A wire network of seven cells at flux 3/10 per square

· · · 1
2 3 4 5
6 7 · ·

Equal digits mark the unit squares of one cell, and thin wires follow the cells' outlines. With f = 3/10 flux quanta per square, bound the lowest eigenvalue λ of (−i d/ds − a)², where a is the vector potential along a wire and junctions are Kirchhoff. In a superconductor, λ sets the Little–Parks shift of Tc.

Bounds are rounded outwards (lower ones down, upper ones up). Percentages come from the printed bounds.

From the picture's lower left corner, the junctions are at A(1, 2), B(2, 2), C(3, 2), D(4, 2), E(0, 1), F(1, 1), G(2, 1), H(3, 1), I(1, 0). A ring of length P whose flux is δ from an integer costs at least (2πδ/P)². Share out each wire's kinetic energy among rings:

cells enclosed | wires | P | flux | level | share | share×level ≥
1 | CD CD′ | 4 | 3/10 | 9π²/400 | 1/2 | 0.111
2 | AE AF EF | 4 | 3/10 | 9π²/400 | 1/4 | 0.055
6 | EF EI FI | 4 | 3/10 | 9π²/400 | 1/4 | 0.055
7 | FG FI GI | 4 | 3/10 | 9π²/400 | 1/4 | 0.055
1, 5 | CD′ CH DH | 6 | 3/5 | 4π²/225 | 1/2 | 0.087
2, 3 | AB AE BG EF FG | 6 | 3/5 | 4π²/225 | 1/4 | 0.043
2, 6 | AE AF EI FI | 6 | 3/5 | 4π²/225 | 1/4 | 0.043
3, 4 | AB AF BC CH FG GH | 6 | 3/5 | 4π²/225 | 1/4 | 0.043
3, 7 | AB AF BG FI GI | 6 | 3/5 | 4π²/225 | 1/4 | 0.043
4, 5 | BC BG CD DH GH | 6 | 3/5 | 4π²/225 | 1/2 | 0.087
6, 7 | EF EI FG GI | 6 | 3/5 | 4π²/225 | 1/4 | 0.043
2, 3, 4, 6, 7 | AB AE BC CH EI GH GI | 10 | 3/2 | π²/100 | 1/4 | 0.024

No wire's shares may exceed 1 in all, and each wire collects share×level from every ring through it. The phase θ is for later.

wire | cells beside it | ℓ | θ = 2πf∫x dy | share used | cost per probability
AB | 3 | 1 | 0 | 1 | 0.043 + 0.043 + 0.043 + 0.024 = 0.153
AE | 2 | 2 | 0 | 1 | 0.055 + 0.043 + 0.043 + 0.024 = 0.165
AF | 2, 3 | 1 | −3π/5 | 1 | 0.055 + 0.043 + 0.043 + 0.043 = 0.184
BC | 4 | 1 | 0 | 1 | 0.043 + 0.087 + 0.024 = 0.154
BG | 3, 4 | 1 | −6π/5 | 1 | 0.043 + 0.043 + 0.087 = 0.173
CD | 1, 5 | 1 | 0 | 1 | 0.111 + 0.087 = 0.198
CD′ | 1 | 3 | −3π/5 | 1 | 0.111 + 0.087 = 0.198
CH | 4, 5 | 1 | −9π/5 | 1 | 0.087 + 0.043 + 0.024 = 0.154
DH | 5 | 2 | −12π/5 | 1 | 0.087 + 0.087 = 0.174
EF | 2, 6 | 1 | 0 | 1 | 0.055 + 0.055 + 0.043 + 0.043 = 0.196
EI | 6 | 2 | 0 | 1 | 0.055 + 0.043 + 0.043 + 0.024 = 0.165
FG | 3, 7 | 1 | 0 | 1 | 0.055 + 0.043 + 0.043 + 0.043 = 0.184
FI | 6, 7 | 1 | −3π/5 | 1 | 0.055 + 0.055 + 0.043 + 0.043 = 0.196
GH | 4 | 1 | 0 | 1 | 0.043 + 0.087 + 0.024 = 0.154
GI | 7 | 2 | −6π/5 | 1 | 0.055 + 0.043 + 0.043 + 0.024 = 0.165

The cheapest wire bounds the whole, so λ ≥ 0.153, set by AB. From above, London's trial state has constant modulus. If its phase winds (0, 0, 1, 0, 0, 0, 0) times around the cells, its loop currents 2πj obey Kirchhoff's equations, with lengths as resistances and winding − flux as the source:

4j₁ − j₅ = −3/10
4j₂ − j₃ − j₆ = −3/10
−j₂ + 4j₃ − j₄ − j₇ = 1 − 3/10
−j₃ + 4j₄ − j₅ = −3/10
−j₁ − j₄ + 4j₅ = −3/10
−j₂ + 4j₆ − j₇ = −3/10
−j₃ − j₆ + 4j₇ = −3/10

Thus j ≈ (−0.105004, −0.072922, 0.119774, −0.075061, −0.120016, −0.111461, −0.072922), and Σj×(right side) ≈ 0.25106. Times 4π², over the total length 21, this gives λ ≤ 0.4720. The windings (0, 0, 0, 0, 0, 0, 1) give the next-lowest value, 0.5545.

Solving on each wire gives an exact count. The levels below k² number Σ⌊kℓ/π⌋ plus the negative pivots of the Hermitian matrix with diagonal Σ cot kℓ and off-diagonals −Σexp(iθ)/sin kℓ.

Here every kℓ is below π, so only the pivots count.

k | pivots, A to I | count
0.6299 | 3.07, 3.18, 2.88, 0.360, 1.42, 1.97, 1.45, 0.398, 0.012 | 0
0.63 | 3.06, 3.17, 2.88, 0.359, 1.42, 1.96, 1.44, 0.391, −0.0016 | 1

The count gives 0.39677 ≤ λ ≤ 0.39690. The rings reach 39% of that upper bound, and London's exceeds it by 19%.

The three methods at this and other fields:

flux f | rings' bound, best shares | λ | London's bound | windings
1/16 | 0.0153 | 0.0265 to 0.0266 | 0.0268 | (0, 0, 0, 0, 0, 0, 0)
1/8 | 0.0590 | 0.104 to 0.105 | 0.108 | (0, 0, 0, 0, 0, 0, 0)
3/16 | 0.120 | 0.217 to 0.218 | 0.241 | (0, 0, 0, 0, 0, 0, 0)
1/4 | 0.206 | 0.315 to 0.316 | 0.407 | (0, 0, 1, 0, 0, 0, 0)
3/10 | 0.159 | 0.39677 to 0.39690 | 0.472 | (0, 0, 1, 0, 0, 0, 0)
3/8 | 0.191 | 0.466 to 0.467 | 0.584 | (0, 0, 1, 0, 1, 1, 0)
1/2 | 0.333 | 0.433 to 0.434 | 0.557 | (0, 0, 1, 0, 1, 1, 0)